The spinless Salpeter equation for a particle of mass 1 in a Coulomb potential with a Gaussian well

In the continuum in three dimensions (ħ = c = 1), H = √(p² + 1) + V(r), with V = −0.35/r − 0.3e^(−0.5r²). Bound the lowest level E for ℓ = 0, 1 and 2. Gaps are relative to the binding energy below 1.

Bounds are rounded outwards (lower ones down, upper ones up). Gaps and other percentages come from the printed numbers.

Two local substitutes for the root give lower bounds. One is Herbst's inequality, which in the sector ℓ is |p| ≥ C/r with C = 2Γ(ℓ/2 + 1)²/Γ(ℓ/2 + ½)². It's applied after √(p² + 1) ≥ s|p| + √(1 − s²) for any s in [0, 1]. The other uses that the square root is operator monotone: for any φ(r), 1 + p² ≥ M = 1 + φ′ + (2ℓ + 2)φ/r − φ², so H ≥ V + √M if M ≥ 0. From above, the root lies below each tangent (1 + p² + μ²)/(2μ), which gives a Schrödinger operator, and Ritz's method can take it exactly in momentum space. All bounds are proved in interval arithmetic. Brackets show the gap to the best bound on the other side.

For ℓ = 0, where the binding energy is about 0.136 (uncertified):
- With C = 2/π and s = 0.68, V + 0.68C/r ≥ −0.1165, with its minimum at r ≈ 0.71, and the mass adds about 0.7332, so E ≥ 0.616 (183%).
- φ = 0.25/r + 0.586r/√(0.25 + r²) gives M = 0.1875/r² + 1 + 1.465/√(0.25 + r²) − 0.343396r²/(0.25 + r²) − 0.586r²/(0.25 + r²)^(3/2) and E ≥ 0.809 (41%), tightest at r ≈ 0.91 and ∞.
- φ = 0.28/r + 0.43r/√(0.25 + r²) + 0.83r/(4 + r²) gives M = 0.2016/r² + 1 + 1.0492/√(0.25 + r²) − 0.1849r²/(0.25 + r²) + 2.0252/(4 + r²) − 0.43r²/(0.25 + r²)^(3/2) − 0.7138r²/((4 + r²)√(0.25 + r²)) − 2.3489r²/(4 + r²)² and E ≥ 0.834 (22%), tightest at r ≈ 0.25, 1.1 and 3.8.
- φ = 0.143/r + 0.2r/√(0.25 + r²) + 1.426r/(4 + r²) + 0.26/(0.5 + r) gives E ≥ 0.845 (14%), tightest at r ≈ 1.3 and 2.6.
- The best φ solves a Klein–Gordon problem: a validated node count shows 1 + p² ≥ max(0.849 − V, 0)², so E ≥ 0.849 (11%).
- The nonrelativistic tangent μ = 1 adds 1 to the level of p²/2 + V, at most −0.0972, so E ≤ 0.903 (40%).
- The tangent μ = 1.18 adds about 1.0137 to the level of p²/2.36 + V, at most −0.1218, so E ≤ 0.892 (32%).
- The radial function e^(−0.78r) has ⟨V⟩ ≈ −0.3673 and ⟨p²⟩ = 0.6084, so Jensen's inequality would put its kinetic term below 1.2683. Its momentum density, ∝ p²/(p² + 0.6084)⁴, gives about 1.2370, so E ≤ 0.870 (15%).
- Polynomials of 4, 6 and 8 terms times e^(−1.5r) give E ≤ 0.86860, 0.86505 and 0.86448 (1.1 s).
So 0.849 ≤ E ≤ 0.86448, a gap of 11%. The last Ritz step gained 3.7% of that.

For ℓ = 1, where the binding energy is about 0.0158 (uncertified):
- With C = π/2 and s = 0.34, V + 0.34C/r ≥ 0, with its minimum at r → ∞, and the mass adds about 0.94043, so E ≥ 0.9404 (277%).
- φ = 1.5/r gives M = 2.25/r² + 1 and E ≥ 0.9723 (75%), tightest at r ≈ 6.3.
- φ = 0.75/r + 0.166r/√(100 + r²) gives M = 1.6875/r² + 1 + 0.581/√(100 + r²) − 0.027556r²/(100 + r²) − 0.166r²/(100 + r²)^(3/2) and E ≥ 0.98358 (4.0%), tightest at r ≈ 6.1 and 23.
- φ = 0.62/r + 0.1r/√(100 + r²) + 0.0624r/√(25 + r²) gives M = 1.4756/r² + 1 + 0.234624/√(25 + r²) + 0.376/√(100 + r²) − 0.00389376r²/(25 + r²) − 0.01248r²/√(2500 + 125r² + r⁴) − 0.01r²/(100 + r²) − 0.0624r²/(25 + r²)^(3/2) − 0.1r²/(100 + r²)^(3/2) and E ≥ 0.98392 (1.8%), tightest at r ≈ 6.9 and 16.
- The best φ gives E ≥ 0.984191 (0.10%).
- The nonrelativistic tangent μ = 1 adds 1 to the level of p²/2 + V, at most −0.0154517, so E ≤ 0.984549 (2.3%).
- The tangent μ = 1.016 adds about 1.0001260 to the level of p²/2.032 + V, at most −0.0157071, so E ≤ 0.984419 (1.4%).
- The radial function r e^(−0.18r) has ⟨V⟩ ≈ −0.0316361 and ⟨p²⟩ = 0.0324, so Jensen's inequality would put its kinetic term below 1.0160709. Its momentum density, ∝ p⁴/(p² + 0.0324)⁶, gives about 1.0159205, so E ≤ 0.984285 (0.59%).
- Polynomials of 4, 6 and 8 terms times r e^(−0.4r) give E ≤ 0.984672, 0.984244 and 0.984207 (1.3 s).
So 0.984191 ≤ E ≤ 0.984207, a gap of 0.10%.

For ℓ = 2, where the binding energy is about 0.00685 (uncertified):
- With C = 8/π and s = 0.21, V + 0.21C/r ≥ 0, with its minimum at r → ∞, and the mass adds about 0.977701, so E ≥ 0.9777 (226%).
- φ = 2.5/r gives M = 6.25/r² + 1 and E ≥ 0.99015 (44%), tightest at r ≈ 18.
- φ = 0.434/r + 0.1086r/√(100 + r²) gives M = 1.981644/r² + 1 + 0.6659352/√(100 + r²) − 0.01179396r²/(100 + r²) − 0.1086r²/(100 + r²)^(3/2) and E ≥ 0.993096 (0.82%), tightest at r ≈ 7.9 and 28.
- φ = 0.451/r + 0.11636r/√(100 + r²) − 0.3304r/(400 + r²) gives M = 2.051599/r² + 1 + 0.70956328/√(100 + r²) − 0.0135396496r²/(100 + r²) − 2.0147792/(400 + r²) − 0.11636r²/(100 + r²)^(3/2) + 0.076890688r²/((400 + r²)√(100 + r²)) + 0.55163584r²/(400 + r²)² and E ≥ 0.9931449 (0.11%), tightest at r ≈ 9.7, 26 and 69.
- The best φ gives E ≥ 0.99315209 (0.0024%).
- The nonrelativistic tangent μ = 1 adds 1 to the level of p²/2 + V, at most −0.006805725, so E ≤ 0.99319428 (0.62%).
- The tangent μ = 1.0069 adds about 1.000023642 to the level of p²/2.0138 + V, at most −0.006852691, so E ≤ 0.99317096 (0.28%).
- The radial function r² e^(−0.12r) has ⟨V⟩ ≈ −0.014000197 and ⟨p²⟩ = 0.0144, so Jensen's inequality would put its kinetic term below 1.007174265. Its momentum density, ∝ p⁶/(p² + 0.0144)⁸, gives about 1.007154483, so E ≤ 0.99315429 (0.032%).
- Polynomials of 4, 6 and 8 terms times r² e^(−0.12r) give E ≤ 0.993152313, 0.993152270 and 0.993152255 (1.3 s).
So 0.99315209 ≤ E ≤ 0.993152255, a gap of 0.0024%. The last Ritz step gained 9.1% of that.

The step from ℓ = 0 to ℓ = 1 is therefore between 0.119 and 0.136.